Handy–Bessis bounds for the double well x¹⁰ − 6x⁴

A particle on the whole line has H = ½p² + V, with V = x¹⁰ − 6x⁴ and ħ = m = 1. V has local minima of −6.45 at x ≈ ±1.16; a local maximum of 0 at x = 0. Bound the lowest level, E₀.

Bounds, including derived ones, are rounded outwards (lower ones down, upper ones up). Widths come from the printed numbers.

The lowest state has no node, so μₜ = ∫xᵗψ dx are the moments of a positive measure. For a test function h, (H − E)h = R with
  R = −0.5h″ + (x¹⁰ − 6x⁴ − E)h.
At E = E₀, ∫Rψ dx = 0. Taking h = xᵗ for even t gives
  μₜ₊₁₀ − 6μₜ₊₄ − Eμₜ − 0.5t(t − 1)μₜ₋₂ = 0
With μ₀ = 1, in terms of E, μ₂, μ₄, μ₆ and μ₈,
  μ₁₀ = E + 6μ₄
  μ₁₂ = 1 + Eμ₂ + 6μ₆
  μ₁₄ = 6μ₂ + Eμ₄ + 6μ₈
  μ₁₆ = 6E + 51μ₄ + Eμ₆
  μ₁₈ = 6 + 6Eμ₂ + 64μ₆ + Eμ₈

Their Hankel matrix must be positive. For instance,
  μ₆μ₁₀ − μ₈² = Eμ₆ + 6μ₄μ₆ − μ₈² ≥ 0
  μ₈μ₁₂ − μ₁₀² = −E² − 12Eμ₄ + μ₈ + Eμ₂μ₈ − 36μ₄² + 6μ₆μ₈ ≥ 0
Where that fails, some h has R > 0, which the integral above forbids at E₀. At E = −2.6,
  h = x⁸ − 4x⁶ + 2x⁴ + 4.2x² + 2.2
  h″ = 56x⁶ − 120x⁴ + 24x² + 8.4
  R = x¹⁸ − 4x¹⁶ + 2x¹⁴ − 1.8x¹² + 26.2x¹⁰ − 9.4x⁸ − 63.6x⁶ + 52x⁴ − 1.08x² + 1.52
R is positive, with minimum 0.48 at x ≈ ±1.12. As h > 0 too, the local energy E + R/h exceeds E, and E₀ > −2.6 (Barta).
At E = −0.4,
  h = x¹⁰ − 8x⁸ + 20x⁶ − 13x⁴ − 3x² − 7
  h″ = 90x⁸ − 448x⁶ + 600x⁴ − 156x² − 6
  R = x²⁰ − 8x¹⁸ + 20x¹⁶ − 19x¹⁴ + 45x¹² − 126.6x¹⁰ + 29.8x⁸ + 250x⁶ − 263.2x⁴ + 76.8x² + 0.2
R is positive, with minimum 0.20 at x = 0. Here h changes sign at x ≈ ±1.46. Kept only where h < 0, so that hR < 0, the test function is a trial state of energy below E, so E₀ < −0.4.
The table has the best bounds found as more moments are used, each with an exactly checked h. Diagonalization guides the search for E. The interval's width is relative to the first excitation energy, E₁ − E₀ ≈ 0.347.

moments up to | largest parity block | E₀ | width | seconds
x¹⁰ | 3 | ≥ −6.47 | — | 0.02
x¹² | 4 | ≥ −6.47 | — | 0.03
x¹⁴ | 4 | ≥ −6.29 | — | 0.03
x¹⁶ | 5 | [−3.70, 0.65] | 13 | 0.04
x²⁰ | 6 | [−2.21, −0.69] | 4.4 | 0.03
x²⁴ | 7 | [−1.54, −1.06] | 1.4 | 0.04
x²⁸ | 8 | [−1.42, −1.303] | 0.34 | 0.05
x³² | 9 | [−1.355, −1.327] | 0.081 | 0.07
x⁴⁰ | 11 | [−1.34597, −1.3446] | 0.0039 | 0.1

Any positive factor may multiply both the measure and the test function, which changes the recursion. With moments up to x²⁸, and factors scaled to the diagonalized state's size:

factor | E₀ | width
exp(−0.14x²) | [−1.41, −1.28] | 0.37
exp(−0.3x²) | [−1.40, −1.27] | 0.37
exp(−x²) | [−1.375, −1.24] | 0.39
exp(−0.06x⁴) | [−1.387, −1.297] | 0.26
exp(−0.16x⁴) | [−1.363, −1.296] | 0.19
exp(−0.4x⁴) | [−1.360, −1.336] | 0.069

With the factor exp(−0.4x⁴),
  R = −0.5h″ + 1.6x³h′ + (x¹⁰ − 1.28x⁶ − 6x⁴ + 2.4x² − E)h
  μₜ₊₁₀ − 1.28μₜ₊₆ − 6μₜ₊₄ + 0.8(2t + 3)μₜ₊₂ − Eμₜ − 0.5t(t − 1)μₜ₋₂ = 0
At E = −1.6,
  h = x¹⁰ − 5.5x⁸ + 7x⁶ − 0.4x⁴ + 5.65x² + 3.57
  h′ = 10x⁹ − 44x⁷ + 42x⁵ − 1.6x³ + 11.3x
  h″ = 90x⁸ − 308x⁶ + 210x⁴ − 4.8x² + 11.3
  R = x²⁰ − 5.5x¹⁸ + 5.72x¹⁶ + 0.64x¹⁴ + 48.09x¹² − 119.918x¹⁰ + 25.368x⁸ + 123.2104x⁶ − 95.42x⁴ + 20.008x² + 0.062
R is positive, with minimum 0.062 at x = 0. Also h > 0, so E₀ > −1.6.
At E = −1,
  h = x¹² − 20x¹⁰ + 130x⁸ − 100x⁶ − 100x⁴ − 230x² − 220
  h′ = 12x¹¹ − 200x⁹ + 1040x⁷ − 600x⁵ − 400x³ − 460x
  h″ = 132x¹⁰ − 1800x⁸ + 7280x⁶ − 3000x⁴ − 1200x² − 460
  R = x²² − 20x²⁰ + 128.72x¹⁸ − 80.4x¹⁶ − 124.8x¹⁴ − 1249x¹² + 2398x¹⁰ + 724.4x⁸ − 2958.4x⁶ + 1432x⁴ − 158x² + 10
R is positive, with minimum 5.0 at x ≈ ±0.264. Here h changes sign at x ≈ ±1.52, so E₀ < −1.

moments up to | E₀ with this factor | width | seconds
x¹⁰ | ≥ −6.65 | — | 0.03
x¹² | [−3.44, 0.57] | 12 | 0.02
x¹⁴ | [−3.02, 0.30] | 9.6 | 0.02
x¹⁶ | [−3.02, −0.78] | 6.5 | 0.03
x²⁰ | [−1.56, −0.91] | 1.9 | 0.05
x²⁴ | [−1.41, −1.28] | 0.37 | 0.06
x²⁸ | [−1.360, −1.336] | 0.069 | 0.08
x³² | [−1.3472, −1.3426] | 0.013 | 0.09
x⁴⁰ | [−1.345668, −1.34553] | 4.0×10⁻⁴ | 0.1

Let E* be the lowest level for odd states. With test functions x exp(−0.4x⁴) h,
  R = −0.5h″ + (1.6x³ − x⁻¹)h′ + (x¹⁰ − 1.28x⁶ − 6x⁴ + 4x² − E)h
  μₜ₊₁₀ − 1.28μₜ₊₆ − 6μₜ₊₄ + 0.8(2t + 5)μₜ₊₂ − Eμₜ − 0.5t(t + 1)μₜ₋₂ = 0
  μ₁₀ = E − 4μ₂ + 6μ₄ + 1.28μ₆
  μ₁₂ = 3 + Eμ₂ − 7.2μ₄ + 6μ₆ + 1.28μ₈
  μ₁₄ = (800E + 3050μ₂ + 4800μ₄ + 625Eμ₄ − 5476μ₆ + 3750μ₈)/625
At E = −1.13,
  h = x¹² + 10x¹⁰ − 60x⁸ + 50x⁶ + 30x⁴ + 46x² + 133
  h′ = 12x¹¹ + 100x⁹ − 480x⁷ + 300x⁵ + 120x³ + 92x
  h″ = 132x¹⁰ + 900x⁸ − 3360x⁶ + 1500x⁴ + 360x² + 92
  R = x²² + 10x²⁰ − 61.28x¹⁸ + 31.2x¹⁶ + 70x¹⁴ + 543.13x¹² − 1280.1x¹⁰ − 176.68x⁸ + 2082.26x⁶ − 1482.9x⁴ + 283.98x² + 12.29
R is positive, with minimum 1.6 at x ≈ ±0.724. Also h > 0, so E* > −1.13.
At E = −0.2,
  h = x⁶ − x⁴ − 2x² − 2.5
  h′ = 6x⁵ − 4x³ − 4x
  h″ = 30x⁴ − 12x² − 4
  R = x¹⁶ − x¹⁴ − 3.28x¹² − 7.22x¹⁰ + 22.16x⁸ + 5x⁶ − 20.6x⁴ − 0.4x² + 5.5
R is positive, with minimum 0.36 at x ≈ ±0.891. Here h changes sign at x ≈ ±1.52, so E* < −0.2.
Moments up to x⁴⁰ put E* in [−0.998448, −0.99835], and E* − E₀ in [0.347082, 0.347318].